Do 5dσ and 5gδ cross in FeH²⁶⁺?

An electron in ℝ³ has H = −½Δ − 26/r_A − 1/r_B in atomic units, with A and B fixed R apart. In ξ = (r_A+r_B)/R and η = (r_B−r_A)/R, the level 5dσ has axial angular momentum m = 0, 2 nodes in ξ and 2 nodes in η, and 5gδ has m = 2, no node in ξ and 2 nodes in η (the names are those of the united atom). Are their energies E(R) ever equal?

Bounds are rounded outwards (lower ones down, upper ones up). The column "apart by at least" and the percentage come from the printed bounds.

5dσ starts from charge 27's 5d as −729/50 − 2.888R². 3sσ, 4pσ and 5dσ never cross, so at large R they end at −338/9 (n = 3 on A), −169/8 (n = 4 on A) and −338/25 (n = 5 on A), 5dσ with parabolic numbers n₁ = 2, n₂ = 2. There it is about −338/25 − 1/R.
5gδ starts from charge 27's 5g as −729/50 − 0.1750R². 3dδ, 4fδ and 5gδ never cross, so at large R they end at −338/9 (n = 3 on A), −169/8 (n = 4 on A) and −338/25 (n = 5 on A), 5gδ with parabolic numbers n₁ = 0, n₂ = 2. There it is about −338/25 − 1/R − 15/(26R²).
These series put 5dσ lower at small R and 5gδ lower at large R.

With E = −2p²/R², 2r_Ar_B(H−E) is the sum of X = −∂(ξ²−1)∂ + m²/(ξ²−1) + p²(ξ²−1) − 27Rξ on ξ > 1 and Y = −∂(1−η²)∂ + m²/(1−η²) + p²(1−η²) − 25Rη on |η| < 1. 5dσ pairs X's third eigenvalue α with Y's third β, and 5gδ the lowest with the third. As α + β grows with p and vanishes at the level, a level is above a trial energy exactly when its α + β > 0 there. On Laguerre and Legendre series, X and Y are diagonal plus a sum of squares. Dropping the squares beyond a cut gives exact floors under α and β, and zeroing the coefficients beyond it gives ceilings.
At R = 0.4 and p = 1.085, 5dσ has α ≤ −8.58 and β ≤ 8.55, so α + β ≤ −0.03; 5gδ has α ≥ −20.8 and β ≥ 20.9, so α + β ≥ 0.1. So 5dσ < −2(1.085/0.4)² < 5gδ.
At R = 0.7 and p = 1.885, 5dσ has α ≥ −10.46 and β ≥ 10.50, so α + β ≥ 0.04; 5gδ has α ≤ −22.88 and β ≤ 22.74, so α + β ≤ −0.14. So 5gδ < −2(1.885/0.7)² < 5dσ.
Hence they cross between 0.4 and 0.7. At 0.7, cuts at N Laguerre and L Legendre terms give:
N | L | 5gδ | 5dσ | apart by at least | time
4 | 4 | [−17.3, −13.9] | [−21.6, −12.0] | overlap | 10 ms
4 | 6 | [−14.74, −14.58] | [−15.20, −14.20] | overlap | 10 ms
4 | 8 | [−14.60, −14.59] | [−14.52, −14.34] | 0.07 | 10 ms
5 | 8 | [−14.594, −14.593] | [−14.474, −14.464] | 0.119 | 10 ms
5 | 10 | [−14.594, −14.593] | [−14.465, −14.464] | 0.128 | 10 ms

Bisecting [0.4, 0.7], with cuts that enclose each level to 1/30 of their difference before rounding:
R | 5dσ | 5gδ | lower | N, L (each the larger of the two levels')
0.5 | [−14.652, −14.650] | [−14.605, −14.603] | 5dσ | 5, 8
0.6 | [−14.550, −14.549] | [−14.603, −14.602] | 5gδ | 5, 9
0.55 | [−14.5987, −14.5986] | [−14.6041, −14.6040] | 5gδ | 5, 9
0.52 | [−14.631, −14.629] | [−14.605, −14.604] | 5dσ | 5, 8
0.54 | [−14.6089, −14.6088] | [−14.6042, −14.6041] | 5dσ | 5, 9
0.545 | [−14.60372, −14.60371] | [−14.60412, −14.60411] | 5gδ | 5, 10
0.542 | [−14.6069, −14.6067] | [−14.6042, −14.6041] | 5dσ | 5, 9
0.544 | [−14.60475, −14.60474] | [−14.60413, −14.60412] | 5dσ | 5, 10
A crossing lies in [0.544, 0.545], a range of 0.18%. The product RE falls as R grows, by the virial theorem, so the energy there is between 0.545×(−14.604)/0.544 ≥ −14.631 and 0.544×(−14.604)/0.545 ≤ −14.577, using long cuts for 5dσ's floor at 0.545 and its ceiling at 0.544.

There, uncertified, 5dσ has kinetic energy 14.05, ⟨ξ⟩ = 2.38 and ⟨η⟩ = −0.05 in its eigenfunctions of X and Y, and 5gδ has 14.60, 3.17 and −0.04, so the slopes differ by 0.55/0.544 ≈ 1.0.

Since RE falls, on a stretch [x, y] the difference 5dσ − 5gδ is at least (y × 5dσ's floor at y − x × 5gδ's ceiling at x)/y:
on [1.482, 1.5], (1.482×14.31 − 1.5×14.1)/1.5 ≥ 0.0382;
on [1.464, 1.482], (1.464×14.32 − 1.482×14.1)/1.482 ≥ 0.0460;
on [1.446, 1.464], (1.446×14.32 − 1.464×14.11)/1.464 ≥ 0.0339;
on [1.428, 1.446], (1.428×14.33 − 1.446×14.11)/1.446 ≥ 0.0416;
on [1.41, 1.428], (1.41×14.34 − 1.428×14.12)/1.428 ≥ 0.0392;
on [1.392, 1.41], (1.392×14.35 − 1.41×14.13)/1.41 ≥ 0.0368;
on [1.374, 1.392], (1.374×14.35 − 1.392×14.13)/1.392 ≥ 0.0344;
on [0.7, 0.7022], (0.7×14.59 − 0.7022×14.47)/0.7022 ≥ 0.0742.
With 58 more such stretches, not shown, that excludes a crossing from 0.7 to 1.5.